What does it cost to align the spins of Kr²⁹⁺?

Kr²⁹⁺ (nitrogen-like krypton) has 7 electrons and a fixed nucleus, with H = Σᵢ(−½∇ᵢ² − 36/rᵢ) + W (continuum, nonrelativistic, atomic units), where W sums 1/rᵢⱼ over 21 pairs. Bound the lowest energy E(S) at total spin S = 1/2, 3/2, 5/2 and 7/2, and compare it with the ground state's, E₀.

Bounds, including those on the percentage cost of full polarization, are rounded outwards (lower ones down, upper ones up). Gaps and percentages come from the printed numbers.

The Hartree–Fock determinant 1s² 2s² 2p³ ⁴S° gives E₀ ≤ −1954.2. A multiplet of spin S or more has a component with 7/2 + S electrons up and 7/2 − S down, which fill levels separately. Without W, shell n holds n² of each at −648/n²:

S | up, by shell | down, by shell | Σ 1/(2n²) | E(S) ≥
1/2 | 1 + 3 | 1 + 2 | 13/8 | −2106.0
3/2 | 1 + 4 | 1 + 1 | 13/8 | −2106.0
5/2 | 1 + 4 + 1 | 1 | 14/9 | −2016.0
7/2 | 1 + 4 + 2 | 0 | 10/9 | −1440.0

This already excludes S = 7/2 for the ground state. Smearing the 7 electrons to Gaussians of width s lowers their repulsion, and their difference from a screening charge (charges q shaped like exp(−r²/a²)) has a positive Coulomb energy. Dropping that square gives Onsager's inequality W ≥ Σᵢu(rᵢ) − D, with u(r) = maxₛ[Σq erf(r/√(a² + s²))/r − 1/(√(2π)s)] and D = ΣΣqq′/√(π(a² + a′²)). That leaves independent electrons, whose lowest levels we add up. In −½∇² − 36/r + u with no condition on the spin, (q, a) = (1.45, 0.041), (2.19, 0.098), (3.34, 0.19) gives D ≤ 163.86 and, per electron, the lower bounds 1s² −592.61, 2s² −129.67, 2p³ −125.97, so E₀ ≥ −1822.47 − 163.86 ≥ −1986.4.

Refitting the screening for each S, and taking a determinant of that spin, brackets each excitation energy:

S | determinant | E(S) ≤ | E(S) ≥ | E(S) − E₀
1/2 | 1s² 2s² 2p³ | −1953.2 | −1986.4 | 0 to 33.2
3/2 | 1s² 2s² 2p³ | −1954.2 | −1986.4 | 0 to 32.2
5/2 | 1s² 2s 2p³ 3s | −1882.1 | −1910.4 | 43.8 to 104.3
7/2 | 1s 2s 2p³ 3s 3p | −1346.0 | −1361.9 | 592.3 to 640.4

Here are the certificates for three of these rows. For S = 3/2, (q, a) = (1.45, 0.041), (2.19, 0.098), (3.34, 0.19) and D ≤ 163.86 (the unrounded sum of self-energies near 20.5, 19.5, 23.4 and cross terms near 33.7, 28.1, 38.6). For S = 5/2, (q, a) = (1.8, 0.045), (3.32, 0.13), (1.82, 0.32) and D ≤ 146.88 (the unrounded sum of self-energies near 28.7, 33.8, 4.13 and cross terms near 49.0, 11.4, 19.7). For S = 7/2, (q, a) = (1.16, 0.06), (3.28, 0.14), (2.54, 0.37) and D ≤ 107.38 (the unrounded sum of self-energies near 8.95, 30.7, 6.96 and cross terms near 28.2, 8.87, 23.8). Lower bounds on the filled levels:

subshell | S = 3/2 | S = 5/2 | S = 7/2
1s | 1↑ 1↓ −592.61 | 1↑ 1↓ −596.10 | 1↑ −609.09
2s | 1↑ 1↓ −129.67 | 1↑ −131.63 | 1↑ −135.42
2p | 3↑ −125.97 | 3↑ −128.21 | 3↑ −132.98
3s | empty | 1↑ −54.97 | 1↑ −56.02
3p | empty | empty | 1↑ −55.02

So E(3/2) ≥ −1822.47 − 163.86 ≥ −1986.4, E(5/2) ≥ −1763.43 − 146.88 ≥ −1910.4 and E(7/2) ≥ −1254.49 − 107.38 ≥ −1361.9. As −1910.4 > −1954.2, every ground state of Kr²⁹⁺ has S ≤ 3/2. Between neighbouring rows the bounds prove E(3/2) < E(5/2) and E(5/2) < E(7/2).

Each gap, split by evaluating the steps in the determinant, against its exchange energy X (uncertified):

S | gap | smearing loss | dropped square | the rest | X | gap/X
1/2 | 33.2 | 16.7 | 16.2 | 0.3 | 42.9 | 0.77
3/2 | 32.2 | 16.0 | 15.9 | 0.3 | 43.9 | 0.73
5/2 | 28.3 | 14.0 | 14.0 | 0.3 | 42.6 | 0.66
7/2 | 15.9 | 6.5 | 9.2 | 0.2 | 34.4 | 0.46

From S = 1/2 to 7/2 the antiparallel pairs, which no Fermi hole keeps apart, go from 12 to 0, and the smearing loss from 39% to 19% of X. Full polarization costs between 30.3% and 32.3% of the total binding energy.